Bounds from concavity in the site-dependent Hubbard model on the frustrated diamond chain at n = 1

Spin-½ electrons move on an infinite one-dimensional lattice with sites A, B and C in each cell. Each cell's bonds, with the far end's cell offset in brackets, are of two types:
  α (sides): A–B, A–C, B–A(1), C–A(1), with t = 1
  β (short diagonals): B–C, with t = −1
Coordination numbers are 4 for A, and 3 for B and C.

  H = −Σ_bonds t T_ij + Σ_sites U d_i,

with T_ij = Σ_σ (c†_iσ c_jσ + h.c.), n_i = n_i↑ + n_i↓ and d_i = n_i↑ n_i↓. Here U = 0 on A; U = 12 on B and C. There is n = 1 electron per site, and e is the ground-state energy per site. Let x = 12 be the value of U where it is not zero. What do energy bounds at other values of x prove about w = ⟨∂H/∂x⟩ per site, in any ground state at x = 12?

Bounds on e and w are rounded outwards (lower ones down, upper ones up). Gaps come from the printed numbers.

Here w = (2/3)⟨d_i on B and C⟩, averaged over equivalent terms. The ground state at x = 12 is a trial state at any other x, so e(x) ≤ e(12) + (x − 12)w. A lower bound at a larger x therefore limits w from below, and one at a smaller x from above.

Lower bounds come from Anderson's argument. In a symmetry-averaged state equivalent terms have equal means, so one cell of H − μ Σ n_i has the same mean as any cluster operator h with the same total coefficient for each type of term. That mean is at least the lowest level of h over all particle numbers. The equivalent sites are B ~ C. The coefficients are optimized on the sites A0 B0 C0 A1, and then on A0 B0 C0 A1 B1 C1 A2 B2, there with T_ij and S_i·S_j allowed on further pairs (S_i the spin at i), in 55 s a point. Sites are named by position, so B1 is site B of cell 1. Upper bounds are from matrix-product states of bond dimension up to 56. The gap between the two is given relative to the energy that the upper bound gains over uncorrelated sites, filled at random so as to minimize just the on-site terms. These have energy 0.

At x = 12, with sites numbered from 1 as listed, the coefficients on four sites, at μ = 0, round to
  h = −4(T_12 + T_13 + T_24 + T_34)/4 + T_23 + 24(d_2 + d_3)/2.
With 0, 1, 2, … electrons the lowest levels are about 0.00, −1.56, −3.01, −3.251, −3.251, −3.251, −0.79, 10.70, 24.00. The proved minimum gives e ≥ −3.2507/3 ≥ −1.0836.

At x = 24, the coefficients on four sites, at μ = 0, round to
  h = −4(T_12 + T_13 + T_24 + T_34)/4 + T_23 + 48(d_2 + d_3)/2.
The levels are about 0.00, −1.56, −3.01, −3.137, −3.137, −3.137, −0.37, 22.84, 48.00. The proved minimum gives e ≥ −3.1372/3 ≥ −1.0458.

The table's other lower bounds, including all those on 8 sites, come from separate certificates that are not shown. Unless stated otherwise, what follows uses the better lower bound in each row.
x | lower bound, 4 sites | lower bound, 8 sites | upper bound | gap
0 | −1.5907 | −1.4485 | – | –
3 | −1.2097 | −1.1589 | – | –
6 | −1.1408 | −1.0996 | −1.0845 | 1.4%
9 | −1.1051 | −1.0690 | – | –
12 | −1.0836 | −1.0505 | −1.0396 | 1.0%
18 | −1.0592 | −1.0293 | – | –
24 | −1.0458 | −1.0177 | −1.0091 | 0.85%
36 | −1.0315 | −1.0051 | – | –
48 | −1.0240 | −0.9985 | – | –

The chords from x = 12 are:
  to 0: w ≤ (−1.0396 + 1.4485)/12 ≤ 0.035
  to 3: w ≤ (−1.0396 + 1.1589)/9 ≤ 0.014
  to 6: w ≤ (−1.0396 + 1.0996)/6 ≤ 0.010
  to 9: w ≤ (−1.0396 + 1.0690)/3 ≤ 0.010
  to 18: w ≥ (−1.0293 + 1.0396)/6 ≥ 0.001
  to 24: w ≥ (−1.0177 + 1.0396)/12 ≥ 0.001
  to 36: w ≥ (−1.0051 + 1.0396)/24 ≥ 0.001
  to 48: w ≥ (−0.9985 + 1.0396)/36 ≥ 0.001
So 0.001 ≤ w ≤ 0.010, from x = 24 and 9. The trial state has 0.005 (uncertified). With four sites the range is 0.000 to 0.017.

At x = 6 the best chords go to 12 and 3: w ≥ (−1.0505 + 1.0845)/6 ≥ 0.005 and w ≤ (−1.0845 + 1.1589)/3 ≤ 0.025, against 0.012 in the trial state.
At x = 24 the best chords go to 48 and 18: w ≥ (−0.9985 + 1.0091)/24 ≥ 0.000 and w ≤ (−1.0091 + 1.0293)/6 ≤ 0.004, against 0.001 in the trial state.
Thus w falls by at least 0.001 from x = 6 to 24. Concavity also fills in the table: e(15) is at least the average of −1.0505 and −1.0293, so at least −1.0399, and at most −1.0396 + 3 × (0.010) ≤ −1.0096.